Ground-space overlaps and the gap of a 5-state chain with a matrix-product ground state

On an infinite chain with the states |0⟩, |1⟩, |2⟩, |3⟩, |4⟩, Ω has amplitudes ⋯A(s₁)A(s₂)⋯, where
A(0) = [[0,2,0], [0,0,1], [2,0,0]]
A(1) = [[0,2,0], [0,0,−1], [−1,0,0]]
A(2) = [[0,0,0], [0,1,0], [0,0,0]]
A(3) = [[0,0,1], [0,0,0], [0,2,0]]
A(4) = [[0,0,0], [1,0,0], [0,2,0]]
In H = Σhᵢ, each h projects 2 adjacent sites on the kernel of their density matrix in Ω. Bound the bulk gap Δ.

All bounds are rounded outwards (lower ones down, upper ones up). Percentages come from the printed bounds.

The entries of A(s₁)A(s₂) give the 2-site states that occur in Ω:
(1,1): 2|04⟩ + 2|14⟩ + 2|30⟩ − |31⟩
(1,2): 2|02⟩ + 2|12⟩ + 2|33⟩ + 2|34⟩
(1,3): 2|00⟩ − 2|01⟩ + 2|10⟩ − 2|11⟩
(2,1): 2|00⟩ − |01⟩ − 2|10⟩ + |11⟩ + |24⟩
(2,2): 2|03⟩ + 2|04⟩ − 2|13⟩ − 2|14⟩ + |22⟩ + 2|40⟩ + 2|41⟩
(2,3): |20⟩ − |21⟩ + |43⟩
(3,1): 2|34⟩ + 2|44⟩
(3,2): 4|00⟩ + 4|01⟩ − 2|10⟩ − 2|11⟩ + 2|32⟩ + 2|42⟩
(3,3): 2|03⟩ − |13⟩ + 2|30⟩ − 2|31⟩ + 2|40⟩ − 2|41⟩
They span 9 of 25 dimensions. Products of length 2 span all 3×3 matrices and 3 sites have exactly 9 zero-energy states. So on any longer stretch those differ only by their end indices, and Ω is the infinite chain's only one.

Lower bounds. Let εₘ be the least nonzero level of m consecutive terms with open ends. Terms more than 1 apart commute, so their products are ≥ 0, and ‖h‖ ≤ 1. Squaring the block and adding its translates, as Knabe did, then gives Δ ≥ (mεₘ − 1)/(m − 1), which no length below makes positive. A semidefinite program also finds a γ for which H² − γH splits into positive m-term pieces and positive distant products, so Δ ≥ γ.
m | largest matrix | εₘ ≥ | unknowns in the program | γ | seconds
2 | 42 | 0.0696 | 41 | fails (≈ −0.53) | 0.06
3 | 209 | 0.0632 | 2301 | 0.00380 | 6

The transfer map E(X) = ΣA(s)XA(s)ᵀ is [[0,8,1], [1,1,2], [5,8,0]] on X₁₁,X₂₂,X₃₃ and [[0,0,0], [2,0,3], [2,2,0]] on X₁₂,X₂₃,X₃₁ (likewise transposed). From x²(x² − 6)²(x³ − x² − 29x − 83) = 0 its top eigenvalue is λ = 6.922, with left eigenvector L = diag(1, 2.536, 0.8772) and right R = diag(1, 0.6771, 1.505). The next in modulus is 3.46e^(±0.83πi), so the correlation length is 1.44.

Inner products of n-site ground states are entries of Eⁿ, here block by block:
E²: [[13,16,16], [11,25,3], [8,48,21]]; [[0,0,0], [6,6,0], [4,0,6]]
E³: [[96,248,45], [40,137,61], [153,280,104]]; [[0,0,0], [12,0,18], [12,12,0]]
They fix δ = ‖G_XY G_YZ − G_XYZ‖, where G projects on the zero-energy states of adjacent stretches X, Y, Z. Following Fannes, Nachtergaele and Werner, cover the chain by blocks XY of m terms, s = |X| = |Z| sites apart. Each is at least εₘ(1 − G), and those projectors add up to an operator with gap at least 1 − 2δ. Averaging over the s placements gives Δ ≥ (s/m)εₘ(1 − 2δ):
2+1+2 sites: δ ≤ 0.826, no bound
2+2+2 sites: δ ≤ 0.429, Δ ≥ (2/3)·0.0632·0.142 ≥ 0.00598
Nachtergaele's martingale method instead sorts an excitation by the leftmost site Z at which it leaves the ground space. If YZ has n sites and m terms, X is infinite and δ√n < 1, then Δ ≥ εₘ(1 − δ√n)²/m:
∞+2+1 sites: δ ≤ 0.404, δ√3 ≤ 0.7, Δ ≥ 0.0696·0.3²/2 ≥ 0.00313
∞+3+1 sites: δ ≤ 0.223, δ√4 ≤ 0.446, Δ ≥ 0.0632·0.554²/3 ≥ 0.00646

One site has density matrix [[0.359,−0.102,0,0,0], [−0.102,0.265,0,0,0], [0,0,0.061,0,0], [0,0,0,0.139,0.085], [0,0,0,0.085,0.176]]. A single mode Σₓe^(ikx)(Oₓ − ⟨O⟩)Ω is orthogonal to Ω, so Δ is at most its energy f/S, where f and S are the Fourier sums over all x of ⟨O₀†HOₓ⟩ and of the connected Cₓ = ⟨O₀†Oₓ⟩. Cₓ and S come from unrounded values. The 9 best distinct bounds from the |s⟩⟨t|, with k the best multiple of π/2 or π/3 for each O:
O | ⟨O⟩ | C₀, C₁, C₂ | f | k | S | Δ ≤
|0⟩⟨1| | −0.102 | 0.254, −0.0400, −0.00330 | 0.1876 + 0.006369 cos k | 2π/3 | 0.3226 | 0.572
|0⟩⟨2| | 0 | 0.0614, 0, 0.00513 | 0.04674 | 0 | 0.07826 | 0.598
|0⟩⟨3| | 0 | 0.139, 0.0273, 0.0166 | 0.0702 − 0.00583 cos k | 0 | 0.236 | 0.273
|0⟩⟨4| | 0 | 0.176, 0.0355, 0.00758 | 0.1218 − 0.009095 cos k | 0 | 0.2743 | 0.411
|1⟩⟨0| | −0.102 | 0.349, −0.0400, −0.00330 | 0.304 − 0.00496 cos k | 2π/3 | 0.417 | 0.735
|1⟩⟨2| | 0 | 0.0614, 0, −0.00513 | 0.0441 | π/3 | 0.0712 | 0.620
|1⟩⟨3| | 0 | 0.139, 0.0136, 0.00764 | 0.0826 + 0.00883 cos k | 0 | 0.179 | 0.511
|1⟩⟨4| | 0 | 0.176, −0.0355, 0.00379 | 0.1674 − 0.03750 cos k | π | 0.2656 | 0.772
|4⟩⟨1| | 0 | 0.265, −0.0355, 0.00379 | 0.2592 − 0.02216 cos k | π | 0.3547 | 0.794
Optimizing a plane wave of one tensor that replaces the A's on 1, 2, 3 sites (36, 180, 900 parameters, 8 s) gives Δ ≤ 0.122, 0.101, 0.0979 at k = 41π/48.

So 0.00646 ≤ Δ ≤ 0.0979, a width of 93% of the upper bound. Overlapping blocks reach 6.1% of the upper bound, and the martingale method 6.6%.